15 + 4 unequal charges on the sphere S² with the Gaussian core exp(−3r²)

19 classical particles lie on the unit sphere in ℝ³: 15 of kind A with charge q = 1 and 4 of kind B with charge q = 4. A pair at chord distance r has the energy qq′ times exp(−3r²). Enclose the lowest total energy E₀.

Bounds are rounded outwards (lower ones down, upper ones up). Unless stated otherwise, gaps come from the printed bounds, and shares of the gap are rounded so that they add up.

With t = x·y = 1 − r²/2, two unit charges have f(t) = exp(6t − 6). The zonal polynomials of S² are P₁ = t, P₂ = (3t² − 1)/2, P₃ = (5t³ − 3t)/2, P₄ = (35t⁴ − 30t² + 3)/8, … By the addition theorem, Σ_ij z_i z_j P_k(t_ij) ≥ 0 for any weights z.

First take z = q. Then any h = Σ c_k P_k ≤ f with c₁, c₂, … ≥ 0 gives E₀ ≥ [961c₀ − 79h(1)]/2, as Σq = 31 and Σq² = 79. That is the Delsarte–Yudin problem for M = 961/79 ≈ 12.165 equal particles. If their low multipoles vanished, a particle's partners would have Σ t^j = M⟨t^j⟩ − 1, with the uniform average ⟨t^j⟩, that is −1, 3.0549, −1, 1.4329, −1, 0.7378, … The best h of degree m touches f at the nodes t of their Gauss or Radau rule, with weights w, and proves 39.5 Σ w f. The table uses the unrounded t and w.
m | t (w) | f(t) | lower bound
1 | −0.090 (11.16) | 0.001448 | 0.6
2 | −1 (2.71), 0.202 (8.46) | 6.144×10⁻⁶, 0.008337 | 2.78
3 | −0.639 (5.23), 0.394 (5.94) | 5.363×10⁻⁵, 0.02635 | 6.19
4 | −1 (1.03), −0.442 (5.1), 0.453 (5.04) | 6.144×10⁻⁶, 0.0001749, 0.03746 | 7.49
5 | −0.975 (1.16), −0.428 (5), 0.455 (5) | 7.138×10⁻⁶, 0.0001905, 0.03794 | 7.53

A single h touches f at the same t for all pairs, whatever their charges. Instead give pairs of the kinds a and b their own h_ab = c_ab + Σ G_k[a, b] P_k ≤ f. If the matrices G_k are positive semidefinite, each multipole term T_k = ½ Σ_ij q_i q_j G_k[a_i, a_j] P_k(t_ij) is nonnegative, and E is a constant plus Σ_pairs qq′(f − h_ab) + Σ T_k. A certificate of degree 4, checked in interval arithmetic, is
h_AA = 0.058286 + 0.16535 P₁ + 0.17952 P₂ + 0.13723 P₃ + 0.06478 P₄
h_AB = 0.044356 + 0.10772 P₁ + 0.10879 P₂ + 0.06737 P₃ + 0.02195 P₄
h_BB = 0.030236 + 0.07018 P₁ + 0.06593 P₂ + 0.03342 P₃ + 0.00744 P₄
The G_k pass an exact positivity test, with determinants 6.6×10⁻⁷, 4.9×10⁻⁷, 4.8×10⁻⁵, 1.6×10⁻⁷. The constant is qq′c_ab for each pair, less ½q² Σ_k G_k[a, a] for each particle:
E₀ ≥ 105 × 0.058286 + 240 × 0.044356 + 96 × 0.030236 − 7.5 × 0.54688 − 32 × 0.17697 = 9.903486.

Semidefinite programs give the best certificates. The middle columns are the dual optimum's nearest shell with at least 0.05 partners, as t (partners), and are uncertified.
degree | A around A | A around B | B around B | lower bound | seconds
1 | −0.009 (14) | −0.086 (15) | −0.163 (3) | 0.6 | 0.09
2 | 0.316 (11.11) | 0.206 (10.44) | 0.098 (2.69) | 3.18 | 0.09
4 | 0.653 (6.12) | 0.44 (5.68) | 0.294 (2.11) | 9.907 | 0.2
5 | 0.718 (4.77) | 0.442 (5.72) | 0.296 (2.07) | 10.912 | 0.2
7 | 0.742 (4.32) | 0.486 (3.41) | 0.338 (2.73) | 11.441 | 0.3
12 | 0.746 (4.21) | 0.476 (3.43) | 0.346 (2.71) | 11.454 | 0.6
20 | 0.746 (4.21) | 0.476 (3.43) | 0.346 (2.71) | 11.454 | 1.1

The best of 800 numerical descents (point group Cs) has its nearest pairs in these ranges (up to four in a row).
pairs | t (partners) | energy of all such pairs
A around A | 0.81 to 0.69 (3.87), 0.54 to 0.51 (0.8), 0.34 to 0.15 (3.2), 0.07 to 0.04 (0.8) | 7.0563
A around B | 0.55 to 0.45 (3.5), −0.003 to −0.3 (4.25), −0.46 to −0.6 (3), −0.66 to −0.79 (2.5) | 3.0223
B around B | 0.35 to 0.32 (2.5), −0.64 (0.5) | 1.5036
So 11.454 ≤ E₀ ≤ 11.583. Relative to the upper bound, the gap is 35% with a single h of degree 5, and with matrices 95% at degree 1, 73% at 2, 14% at 4, 5.8% at 5, 1.2% at 7, 1.1% at 12 and 1.1% at 20.

From unrounded values, the last gap comes from f − h on AB pairs (27%), T₈ (16%), T₃ (11%), T₆ (9%) and other terms, each no larger (37% in all). In the degree-20 certificate, the top eigenvectors of G₁, G₂, …, times the charges, weight a B 2.51, 2.26, 1.84, 1.14, 0.22, −0.81, −1.6 times as much as an A, against the charge ratio 4.